The equation of state of the infinite-U Hubbard model on the stub chain

Spin-½ electrons move on an infinite one-dimensional lattice with sites A, B and C in each cell, and the operators c are projected so that no site is doubly occupied. Each cell's bonds, with the far end's cell offset in brackets, are of two types:
  α (backbone): A–B, B–A(1)
  β (stubs): A–C
Coordination numbers are 3 for A, 2 for B, and 1 for C.

  H = −Σ_bonds t T_ij,

with T_ij = Σ_σ (c†_iσ c_jσ + h.c.) and n_i = n_i↑ + n_i↓. Here t = 1. Let e(n) be the ground-state energy per site at n electrons per site. What do bounds on it prove about the chemical potential, the charge gap at n = 2/3 and phase separation?

Bounds are rounded outwards (lower ones down, upper ones up), the lines' intercepts down and trial values Φ up; a tiny safety margin can shift even round values. Percentages come from the printed numbers.

Lower bounds come from Anderson's argument. In a symmetry-averaged state equivalent terms have equal means, so one cell of H − μ Σ n_i has the same mean as any cluster operator h with the same total coefficient for each type of term. That mean is at least the lowest level of h over all particle numbers. The coefficients are optimized on the sites A0 B0 A1 B1 C1, and then on B0 A1 B1 C1 A2 B2 C2 A3 B3 C3, there with T_ij and S_i·S_j allowed on further pairs (S_i the spin at i), in 7 s a point. Sites are named by position, so B1 is site B of cell 1. Upper bounds are from matrix-product states of bond dimension up to 56. The gap between the two is given relative to the energy that the upper bound gains over uncorrelated sites, filled at random. These have energy 0.

At n = 2/3, with sites numbered from 1 as listed, the coefficients on five sites, at μ = 0.89, round to
  h = −0.43 T_12 − 0.99 T_23 − 0.58 T_34 − T_35 − 0.21 n_1 − 0.68 n_3 − 0.68 n_2 − 0.21 n_4 − 0.89 n_5.
With 0, 1, 2, … electrons the lowest levels are about 0.00, −2.25, −3.21, −3.556, −3.558, −2.67. The proved minimum gives e ≥ [−3.5585 + 0.89 × 2]/3 ≥ −0.5929. A separate certificate, not shown, has less rounded coefficients, and its own minimum over all particle numbers gives −0.5921.

The table's other lower bounds, including all those on 10 sites, come from separate certificates that are not shown. Unless stated otherwise, what follows uses the better lower bound in each row. Each certificate holds at every density, as a line of slope μ below e(n).
n | lower bound, 5 sites | lower bound, 10 sites | upper bound | gap | the better bound's line
1/9 | −0.2485 | −0.2453 | −0.2396 | 2.4% | −0.0265 − 1.97n
1/6 | −0.3727 | −0.3509 | −0.3440 | 2.0% | −0.0464 − 1.827n
1/3 | −0.5921 | −0.5662 | −0.5613 | 0.87% | −0.3536 − 0.638n
1/2 | −0.6395 | −0.6072 | −0.5999 | 1.2% | −0.5787 − 0.057n
2/3 | −0.5921 | −0.5674 | −0.5614 | 1.1% | −1.0048 + 0.656n
7/9 | −0.4613 | −0.4417 | −0.4326 | 2.1% | −1.5283 + 1.397n
5/6 | −0.3727 | −0.3509 | −0.3439 | 2.0% | −1.8734 + 1.827n
Exactly, e(0) = 0.

Since e is convex, its slopes on either side of n lie between those of any chords to a lower and a higher density. The best chords give:
  n = 1/9: μ ≥ (−0.2453 − 0)/(1/9) ≥ −2.21 and μ ≤ (−0.3440 + 0.2453)/(1/18) ≤ −1.77
  n = 1/6: μ ≥ (−0.3509 + 0.2396)/(1/18) ≥ −2.01 and μ ≤ (−0.5613 + 0.3509)/(1/6) ≤ −1.26
  n = 1/3: μ ≥ (−0.5662 + 0.3440)/(1/6) ≥ −1.34 and μ ≤ (−0.5999 + 0.5662)/(1/6) ≤ −0.20
  n = 1/2: μ ≥ (−0.6072 + 0.5613)/(1/6) ≥ −0.28 and μ ≤ (−0.5614 + 0.6072)/(1/6) ≤ 0.28
  n = 2/3: μ ≥ (−0.5674 + 0.5999)/(1/6) ≥ 0.19 and μ ≤ (−0.4326 + 0.5674)/(1/9) ≤ 1.22
  n = 7/9: μ ≥ (−0.4417 + 0.5614)/(1/9) ≥ 1.07 and μ ≤ (−0.3439 + 0.4417)/(1/18) ≤ 1.77
  n = 5/6: μ ≥ (−0.3509 + 0.4326)/(1/18) ≥ 1.47
The charge gap at n = 2/3, the jump of the slope, is at most 1.22 − 0.19 = 1.03. Chords cannot show that it is positive.

If two densities coexist, e is linear between them. That rules out these pairs, and any that enclose them:
  0 and 1/6: mixed with weights 1/3 and 2/3, they have energy at least −0.2340, but e(1/9) ≤ −0.2396;
  1/9 and 1/3: mixed with weights 3/4 and 1/4, they have energy at least −0.3256, but e(1/6) ≤ −0.3440;
  1/6 and 1/2: mixed with weights 1/2 and 1/2, they have energy at least −0.4791, but e(1/3) ≤ −0.5613;
  1/3 and 2/3: mixed with weights 1/2 and 1/2, they have energy at least −0.5668, but e(1/2) ≤ −0.5999;
  1/2 and 7/9: mixed with weights 2/5 and 3/5, they have energy at least −0.5079, but e(2/3) ≤ −0.5614;
  2/3 and 5/6: mixed with weights 1/3 and 2/3, they have energy at least −0.4231, but e(7/9) ≤ −0.4326.

At a given μ the density minimizes e − μn. A line a + sn and a trial value Φ of e − μn then require a + (s − μ)n ≤ Φ.
  At μ = −1.2 the state with n = 1/3 reaches −0.1613, so n ≥ (−0.1613 + 0.0464)/(−1.827 + 1.2) ≥ 0.18 and n ≤ (−0.1613 + 0.3536)/(−0.638 + 1.2) ≤ 0.35.
  At μ = −0.5 the state with n = 1/3 reaches −0.3946, so n ≥ (−0.3946 + 0.3536)/(−0.638 + 0.5) ≥ 0.29 and n ≤ (−0.3946 + 0.5787)/(−0.057 + 0.5) ≤ 0.42.
  At μ = 0.3 the state with n = 2/3 reaches −0.7614, so n ≥ (−0.7614 + 0.5787)/(−0.057 − 0.3) ≥ 0.51 and n ≤ (−0.7614 + 1.0048)/(0.656 − 0.3) ≤ 0.69.
  At μ = 1.1 the state with n = 2/3 reaches −1.2947, so n ≥ (−1.2947 + 1.0048)/(0.656 − 1.1) ≥ 0.65 and n ≤ (−1.2947 + 1.5283)/(1.397 − 1.1) ≤ 0.79.